Electrons at fillings 1/7, 1/3 and 1/2 of the n = 3 Landau level, above a metal gate

Spin-polarized electrons on the infinite plane are confined to the n = 3 Landau level, with ν particles per flux quantum. Lengths are in magnetic lengths ℓ, and energies in e²/ℓ. A metal plane at distance 2 gives each charge an opposite image. The pair potential is v(r) = 1/r − 1/√(r² + 16), with transform v̂(k) = 2π(1 − exp(−4k))/k. The level's form factor is F = 1 − (3/2)x + (3/8)x² − (1/48)x³, with x = k². We bound ε, the least interaction energy per particle less the uniform mean field, in this projected model.

Bounds are rounded outwards: lower ones and their terms down, and upper ones (the trial states' energies) up. Gaps and percentages come from the printed numbers.

The guiding centres Rⱼ have a structure factor s = ⟨|Σⱼ exp(ik·Rⱼ)|²⟩/N ≥ 0, averaged over angles and without the mean density's peak. Write x = k² and [f] = ∫s f exp(−x/2) dx. A particle has on average aₘ = 2ν − 2(−1)ᵐ + [Lₘ] ≥ 0 partners of relative angular momentum m, with Laguerre's Lₘ(x). The statistics make aₘ = 0 for even m. With U = (1 − (3/2)x + (3/8)x² − (1/48)x³)² v̂/(4π), ε = ε₀ + [U]/2, where ε₀ = −½∫U exp(−x/2) dx = −0.26428, rounded down. Since s ≥ 0, any W ≤ U has [W] ≤ [U]. A certificate is a W whose moment the constraints bound from below. Interval arithmetic proves each inequality for all x > 0.

Those are the pair constraints. For three-fermion operators O, ⟨O†O + OO†⟩ ≥ 0 gives matrix conditions on the same unknowns. T2 is for a pair with odd m and a hole with angular momentum j about it, up to some m + j. Its diagonal is aₘ/4 + [ψ] ≥ 1, where ψ = 2(i!/(i + l)!) xˡ Lᵢ⁽ˡ⁾(x)² exp(−x/2), i = min(m, j) and l = |m − j|. T1 is for three particles, up to some total angular momentum, and starts with 3a₁ + a₃ ≥ 16 − 16/(3ν).

ν = 1/7. Use T2 for m = 3 and j = 4, with ψ = (1/2)x(4 − 6x + 2x² − (1/6)x³)² exp(−x/2).
W = 0.0784L₀ + 0.0249L₂ + 0.014325L₃ + 0.0327L₄ + 0.0251L₅ + 0.0569L₆ + 0.0156L₇ + 0.0217ψ = 0.247925 − 0.799675x + 1.696175x²/2 − 2.080125x³/6 + 1.5577x⁴/24 − 0.6941x⁵/120 + 0.1661x⁶/720 − 0.0156x⁷/5040 + 0.0217ψ ≤ U

x | 0.5 | 0.9 | 2 | 3.9 | 7 | 9.6 | 15
U | 0.0774 | 0.0019 | 0.1566 | 0.0369 | 0.5650 | 1.201 | 7.141
W | 0.0299 | 0.0018 | 0.1494 | 0.0369 | 0.5234 | 1.199 | 4.874

So [W] = 0.29745 − 0.49585ν + 0.0089a₃ + 0.0251a₅ + 0.0156a₇ + 0.0217(a₃/4 + [ψ] − 1), and ε ≥ −0.26428 + 0.11330 = −0.15098.

ν = 1/3. Use T2 for m = 3 and j = 0, with ψ = (1/3)x³ exp(−x/2). The optimum with pair constraints alone violates it, with a₃/4 + [ψ] = 0.667.
W = 0.0484L₀ + 0.0289L₂ + 0.000425L₃ + 0.0235L₄ + 0.0079L₅ + 0.0421L₆ + 0.0067L₇ + 0.0017ψ = 0.157925 − 0.492075x + 1.022375x²/2 − 1.249925x³/6 + 0.929x⁴/24 − 0.4012x⁵/120 + 0.089x⁶/720 − 0.0067x⁷/5040 + 0.0017ψ ≤ U

x | 0.5 | 0.8 | 2 | 4.8 | 7 | 10.9 | 15
U | 0.0774 | 0.0005 | 0.1566 | 0.0042 | 0.5650 | 0.7491 | 7.141
W | 0.0160 | −0.0002 | 0.0737 | 0.0036 | 0.5087 | 0.7435 | 6.351

So [W] = 0.25745 − 0.31585ν + 0.0079a₅ + 0.0067a₇ + 0.0017(a₃/4 + [ψ] − 1), and ε ≥ −0.26428 + 0.07608 = −0.18820.

ν = 1/2. Use T2 for m = 5 and j = 1, with ψ = (1/60)x⁴(5 − x)² exp(−x/2). The optimum with pair constraints alone violates it, with a₅/4 + [ψ] = 0.376.
W = 0.0385L₀ + 0.0253L₂ + 0.0192L₄ + 0.002325L₅ + 0.0385L₆ + 0.005L₇ + 0.0093ψ = 0.128825 − 0.405025x + 0.84625x²/2 − 1.04505x³/6 + 0.783325x⁴/24 − 0.338325x⁵/120 + 0.0735x⁶/720 − 0.005x⁷/5040 + 0.0093ψ ≤ U

x | 0.5 | 0.8 | 2 | 4.9 | 7 | 11.3 | 15
U | 0.0774 | 0.0005 | 0.1566 | 0.0093 | 0.5650 | 0.5220 | 7.141
W | 0.0124 | −0.0004 | 0.0645 | 0.0091 | 0.5026 | 0.5216 | 6.503

So [W] = 0.23765 − 0.25765ν + 0.005a₇ + 0.0093(a₅/4 + [ψ] − 1), and ε ≥ −0.26428 + 0.05441 = −0.20987.

Upper bounds come from Hartree–Fock states. Uniform occupation gives νε₀, and each density wave adds its direct energy less its exchange. One crystal that converged poorly is left out.

State | ν = 1/7 | ν = 1/3 | ν = 1/2
uniform occupation | −0.0377 | −0.0880 | −0.1321
stripes | −0.1060 (period 7) | −0.1571 (period 7) | −0.1871 (period 7.2)
triangular Wigner crystal | −0.1215 | −0.1306 | −0.1731
triangular crystal of 2-particle bubbles | −0.1079 | −0.1486 | −0.1646
triangular crystal of 3-particle bubbles | – | −0.1630 | −0.1767
triangular crystal of 4-particle bubbles | – | −0.1566 | −0.1837
triangular crystal of 5-particle bubbles | – | −0.1384 | −0.1832

Optimized lower bounds follow, first from the pair constraints up to a given m, and last with one group of them left out.

Constraints | ν = 1/7 | ν = 1/3 | ν = 1/2 | Time
s ≥ 0 alone | −0.2643 | −0.2643 | −0.2643 | –
m ≤ 1 | −0.2643 | −0.2643 | −0.2643 | 0.04 s
m ≤ 3 | −0.2643 | −0.2643 | −0.2643 | 0.04 s
m ≤ 5 | −0.2643 | −0.2643 | −0.2643 | 0.05 s
m ≤ 7 | −0.1509 | −0.1879 | −0.2124 | 0.1 s
m ≤ 11 | −0.1366 | −0.1861 | −0.2120 | 0.1 s
m ≤ 15 | −0.1365 | −0.1860 | −0.2119 | 0.1 s
m ≤ 19 | −0.1364 | −0.1860 | −0.2119 | 0.1 s
pairs and T1 to 15 | −0.1364 | −0.1860 | −0.2006 | 0.3 s
pairs and T2 to 4 | −0.1364 | −0.1852 | −0.2119 | 0.2 s
pairs and T2 to 10 | −0.1363 | −0.1796 | −0.2014 | 0.4 s
pairs and T1 to 15 and T2 to 16 | −0.1360 | −0.1780 | −0.1987 | 1.8 s
m ≤ 19 without the statistics' zeros | −0.1364 | −0.1863 | −0.2123 | –
m ≤ 19 without aₘ ≥ 0 | −0.1747 | −0.1946 | −0.2120 | –

With gaps relative to the best trial state's gain over uniform occupation:
At ν = 1/7, −0.1360 ≤ ε ≤ −0.1215 (17%); T1 and T2 close 2.7% of the gap that pairs leave.
At ν = 1/3, −0.1780 ≤ ε ≤ −0.1630 (20%); T1 and T2 close 35% of the gap that pairs leave.
At ν = 1/2, −0.1987 ≤ ε ≤ −0.1871 (21%); T1 and T2 close 53% of the gap that pairs leave.

The first amplitudes at the relaxations' optima are uncertified, and 0 means under 0.0005.

m | 1 | 3 | 5 | 7
pseudopotential Vₘ | 0.146 | 0.122 | 0.111 | 0.0826
ν = 1/7: aₘ with pair constraints | 0.05 | 0 | 0 | 0
with T1 and T2 | 0.07 | 0 | 0 | 0
in the best trial state | 0.0006 | 0.01 | 0.10 | 0.39
ν = 1/3: aₘ with pair constraints | 1.99 | 0 | 0 | 0
with T1 and T2 | 1.56 | 0.60 | 0.17 | 0
in the best trial state | 1.51 | 0.60 | 0.45 | 0.94
ν = 1/2: aₘ with pair constraints | 1.70 | 2.80 | 0.12 | 0
with T1 and T2 | 2.06 | 1.55 | 1.26 | 0.90
in the best trial state | 2.23 | 1.44 | 1.34 | 1.63